The 3dδ level of C⁵⁺ beside an antiproton at R = 6 bohr

An electron in ℝ³ has H = −½Δ − 6/r_A + 1/r_B in atomic units, with A and B fixed 6 apart. In ξ = (r_A+r_B)/6 and η = (r_B−r_A)/6, 3dδ has axial angular momentum m = 2, no node in ξ and no node in η. We enclose the 3dδ eigenvalue E.

Bounds are rounded outwards (lower ones down, upper ones up). Gaps and percentages come from the printed numbers, unless stated otherwise.

At R = 0 the level is the 3d state of charge 5, at −25/18. At large R, 3dδ becomes A's n = 3 parabolic state with n₁ = 0, n₂ = 0, at −2. The multipole series −2 + 1/R − 1/R³ estimates −1.83796, without proof.

With E = −(1/18)p², 2r_Ar_B(H−E) splits into
X = −∂(ξ²−1)∂ + 4/(ξ²−1) + p²(ξ²−1) − 30ξ on ξ > 1 and Y = −∂(1−η²)∂ + 4/(1−η²) + p²(1−η²) − 42η on |η| < 1.
Let α be X's lowest eigenvalue, and β Y's lowest. Both grow with p, and they cancel at the p of 3dδ. So any p and λ with α ≥ λ ≥ −β prove E ≥ −(1/18)p², and the reverse inequalities prove the reverse.

For a lower bound take p = 5.78 and λ = −0.2, and put ν = 30/2p = 750/289 and x = 11.56(ξ−1). Expand in Laguerre functions, f = x e^(−x/2) Σ cₖLₖ⁽²⁾(x), whose squared norms go as the binomials C(k+2,2). X is the diagonal 23.12(k+3/2) − ν(ν−1) − 30, plus D†D with D = x d/dx + x/2 − 461/289, minus 23.12/(x+23.12). D†D is a sum of squares that link neighbouring k. The last term is −1 plus more squares, since f²x/(x+23.12) is the minimum of (f−d)² + xd²/23.12 over a second series d with coefficients dₖ. Dropping the squares that reach k ≥ 2 can only lower X + 0.2. It leaves a diagonal tail ≥ 45.9 and this form, exact in the proof and rounded here:
−0.2597c₀² + 68.58c₁² + (0.5952c₀ + 3c₁)² + (c₀ − d₀)² + 3(c₁ − d₁)² + 0.1298(d₀ − d₁)².
Gaussian elimination, here and below on the exact form, gives the pivots 1.13 (d₀), 0.209 (c₀), 3.05 (d₁), 64.0 (c₁). Each negative one counts an eigenvalue under λ, and with no negative pivot, α ≥ −0.2.

On series Σ (2l+1)uₗPₗ⁽²⁾(η) of associated Legendre functions, Y − 0.2 has the form Σ C(l+2,4)[(2l+1)(l²+l−42.2)uₗ² + 42(l+3)(uₗ−uₗ₊₁)² + 33.4084(l+3)(l+4)(uₗ−uₗ₊₂)²/(2l+3)]. Dropping the squares that reach l ≥ 10 leaves a tail ≥ 67.8 and this symmetric 8×8 band matrix:
l | diagonal | to l+1 | to l+2 | pivot
2 | 172.2 | −210 | −143.2 | 172
3 | 1193 | −1260 | −779.5 | 936
4 | 5367 | −4410 | −2551 | 3050
5 | 18729 | −11760 | −6476 | 7783
6 | 54621 | −26460 | −14032 | 17731
7 | 139176 | −52920 | −27238 | 42894
8 | 270358 | −97020 | – | 92044
9 | 423964 | – | – | 159611
With no negative pivot, β ≥ 0.2 and E ≥ −(1/18)(5.78)² ≥ −1.857.

For an upper bound keep every square, but set the coefficients with k ≥ 2 or l ≥ 10 to zero, which can only raise α and β. At p = 5.73, λ = −0.3 and ν = 500/191, X + 0.3 gives
−0.5551c₀² + 67.09c₁² + (0.6178c₀ + 3c₁)² + 3(−0.3822c₁)² + (c₀ − d₀)² + 3(c₁ − d₁)² + 0.1309(d₀ − d₁)² + 0.5236d₁²,
which is about −0.043 at (d₀, c₀, d₁, c₁) = (1, 1, 0, 0), so α < −0.3. Y − 0.3 gives Σ C(l+2,4)[(2l+1)(l²+l−42.3)uₗ² + 42(l+3)(uₗ−uₗ₊₁)² + 32.8329(l+3)(l+4)(uₗ−uₗ₊₂)²/(2l+3)], which is about −164024 at (u₂, u₃, u₄, u₅, u₆, u₇, u₈, u₉) = (200, 123, 64, 29, 12, 4, 1, 0). So β < 0.3 and E < −1.824.

Keeping N Laguerre and L Legendre terms, and tuning p, gives these bounds on E. The spreads are the distances between the two bounds on α, and on β, at the true p.
N | L | α spread | β spread | lower | upper | gap/(−E) | time
0 | 0 | – | – | −7.03 | none | – | 5 ms
2 | 2 | 0.0003 | 49 | −5.96 | −1.17 | 261% | 7 ms
2 | 4 | 0.0003 | 20 | −3.70 | −1.68 | 110% | 8 ms
2 | 6 | 0.0003 | 3 | −2.05 | −1.82 | 13% | 7 ms
2 | 8 | 0.0003 | 0.09 | −1.8429 | −1.8377 | 0.28% | 7 ms
2 | 10 | 0.0003 | 0.001 | −1.838266 | −1.838184 | 0.0045% | 7 ms
3 | 12 | 2×10⁻⁶ | 7×10⁻⁶ | −1.83819127 | −1.83819078 | 2.7×10⁻⁵% | 10 ms
4 | 14 | 2×10⁻⁸ | 2×10⁻⁸ | −1.8381908207 | −1.8381908183 | 1.3×10⁻⁷% | 10 ms
The first row, with no squares, solves 6p + 15/p − 225/p² = 67. With long cuts but one whole group of squares omitted, the bound is −3.41 without p²(1−η²) (86% too low), −2.44 without 42(1−η) (33% too low), −1.856 without D†D (0.97% too low) and −1.8445 without the differences of the dₖ (0.34% too low). The estimate −1.83796 was 0.013% too high.

Uncertified, the eigenfunctions of X and Y for 3dδ have ⟨ξ⟩ = 1.273, ⟨ξ²⟩ = 1.644, ⟨η⟩ = 0.775 and ⟨η²⟩ = 0.618. So ⟨1/r_A⟩ = (1/3)(1.273 + 0.775)/(1.644 − 0.618) = 0.665, ⟨1/r_B⟩ = (1/3)(1.273 − 0.775)/(1.644 − 0.618) = 0.162. Their unrounded values give ⟨−½Δ⟩ = 1.99 and, by the virial theorem, dE/dR = −0.025.

Changing B's charge at R = 6, cuts that reach a gap of 0.01% before rounding give:
Z_B | p | N | L | E
0 | 6.0 | 2 | 10 | [−2.0001, −1.9999]
−0.25 | 5.9 | 2 | 10 | [−1.9596, −1.9594]
−0.5 | 5.9 | 2 | 10 | [−1.9191, −1.9190]
−0.75 | 5.8 | 2 | 10 | [−1.8787, −1.8785]
−1 | 5.8 | 2 | 10 | [−1.8383, −1.8381]
−1.25 | 5.7 | 2 | 10 | [−1.7980, −1.7978]
−1.5 | 5.6 | 2 | 10 | [−1.7577, −1.7575]
The lowest m = 2 level is concave in Z_B, with slope −⟨1/r_B⟩, so the chords beside −1 prove 0.160 ≤ ⟨1/r_B⟩ ≤ 0.163.